The hyperfine ground state of a donor with 37 nuclei

A spin 1/2, S₁, has H = Σ A S₁·I (model values, MHz) with 1 × ⁷⁵As (I = 3/2, A = 60), 6 × ²⁹Si (I = 1/2, A = 20), 6 × ²⁹Si (I = 1/2, A = 12), 12 × ²⁹Si (I = 1/2, A = 8) and 12 × ²⁹Si (I = 1/2, A = 2). Bound the lowest energy E₀.

Bounds are rounded outwards (lower ones down, upper ones up), term by term in the sums for δ. Errors come from the printed bounds.

E₀ is at least the sum of the minima of H's parts, and for spins a ≤ b a dot product lies between −a(b+1) and ab. Nucleus by nucleus, E₀ ≥ −60×(1/2)×(3/2 + 1) − 6×20×(1/2)×(1/2 + 1) − 6×12×(1/2)×(1/2 + 1) − 12×8×(1/2)×(1/2 + 1) − 12×2×(1/2)×(1/2 + 1) = −309.

Call the groups' total spins S₂ to S₆. A star of bonds has no sign problem, so by Perron–Frobenius the ground state has each at its largest size, K = 3/2 for S₂, 6×1/2 = 3 for S₃, 6×1/2 = 3 for S₄, 12×1/2 = 6 for S₅ and 12×1/2 = 6 for S₆. Lieb–Mattis gives its total spin, S = |3/2 + 3 + 3 + 6 + 6 − 1/2| = 19. The collinear state gives E₀ ≤ −(1/2)×(60×3/2 + 20×3 + 12×3 + 8×6 + 2×6) = −123, and group by group E₀ ≥ −60×(1/2)×(3/2 + 1) − 20×(1/2)×(3 + 1) − 12×(1/2)×(3 + 1) − 8×(1/2)×(6 + 1) − 2×(1/2)×(6 + 1) = −174.

Slice the couplings into nested layers, each with one coupling to a sum of spins S(…):
  40 S₁·S₂ ≥ −40×(1/2)×(3/2 + 1) = −50
  8 S₁·S(2,3) ≥ −8×(1/2)×(9/2 + 1) = −22
  4 S₁·S(2,3,4) ≥ −4×(1/2)×(15/2 + 1) = −17
  6 S₁·S(2,3,4,5) ≥ −6×(1/2)×(27/2 + 1) = −43.5
  2 S₁·S(2…6) ≥ −2×(1/2)×(39/2 + 1) = −20.5
So E₀ ≥ −153.

For spin 1/2 and A > 0 the ground state has every group up and the central spin down, mixed with single flip-flops. Its energy is −ΣAK/2 − δ, where the secular equation reads δ = Σ A²K/(2ΣAK + 2δ − A). Here 2ΣAK = 492 and A²K = 60²×3/2 = 5400, 20²×3 = 1200, 12²×3 = 432, 8²×6 = 384, 2²×6 = 24. The right side falls with δ, so upper and lower bounds alternate, starting from half the largest A:
  δ ≤ 30 gives δ ≥ 5400/492 + 1200/532 + 432/540 + 384/544 + 24/550 ≥ 10.97 + 2.25 + 0.8 + 0.7 + 0.04 = 14.76
  δ ≥ 14.76 gives δ ≤ 5400/461.52 + 1200/501.52 + 432/509.52 + 384/513.52 + 24/519.52 ≤ 11.71 + 2.4 + 0.85 + 0.75 + 0.05 = 15.76
  δ ≤ 15.76 gives δ ≥ 5400/463.52 + 1200/503.52 + 432/511.52 + 384/515.52 + 24/521.52 ≥ 11.649 + 2.383 + 0.844 + 0.744 + 0.046 = 15.666
  δ ≥ 15.666 gives δ ≤ 5400/463.332 + 1200/503.332 + 432/511.332 + 384/515.332 + 24/521.332 ≤ 11.655 + 2.385 + 0.845 + 0.746 + 0.047 = 15.678
So E₀ ≥ −(492/4 + 15.678) = −138.678, and E₀ ≤ −138.666.

From above, couple spins of sizes a and b to c (a ⊗ b → c), step by step. In a coupled state Sᵢ acts as gᵢS(X) (projection theorem), with g = 1 at first. Joining X to Y adds the energy G times the product S(X)·S(Y), where G = Σ A gᵢgⱼ over the bonds between them:
  Align S(2,3,4) to 15/2: g = 1/5 for spin 3/2 and 2/5 for spin 3.
  Align S(5,6) to 12: g = 1/2.
  S₁ with S(2,3,4), 1/2 ⊗ 15/2 → 7: product (56 − 0.75 − 63.75)/2 = −4.25, G = 60×(1/5) + 20×(2/5) + 12×(2/5) = 24.8, energy −105.4; g scales by (0.75 − 4.25)/56 = −1/16 and 17/16.
  S(1,2,3,4) with S(5,6), 7 ⊗ 12 → 19: product (380 − 56 − 156)/2 = 84, G = 8×(−1/16)×(1/2) + 2×(−1/16)×(1/2) = −0.3125, energy −26.25.
So E₀ ≤ −105.4 − 26.25 = −131.65, with S = 19.

Diagonalizing 6 states certifies −138.6744 ≤ E₀ ≤ −138.6743 MHz. Measured from the upper end, and relative to the 15.6743 that it gains below the collinear state, the errors are 1087% for nuclei, 225% for groups, 91% for layers, 0.024% for δ's lower bound on E₀ and 45% for the coupled state. At total Sᶻ = 19, ⟨Sᶻ⟩ ≈ −0.438 for S₁, 1.453 for S₂, 2.991 for S₃, 2.997 for S₄, 5.997 for S₅ and 6.000 for S₆.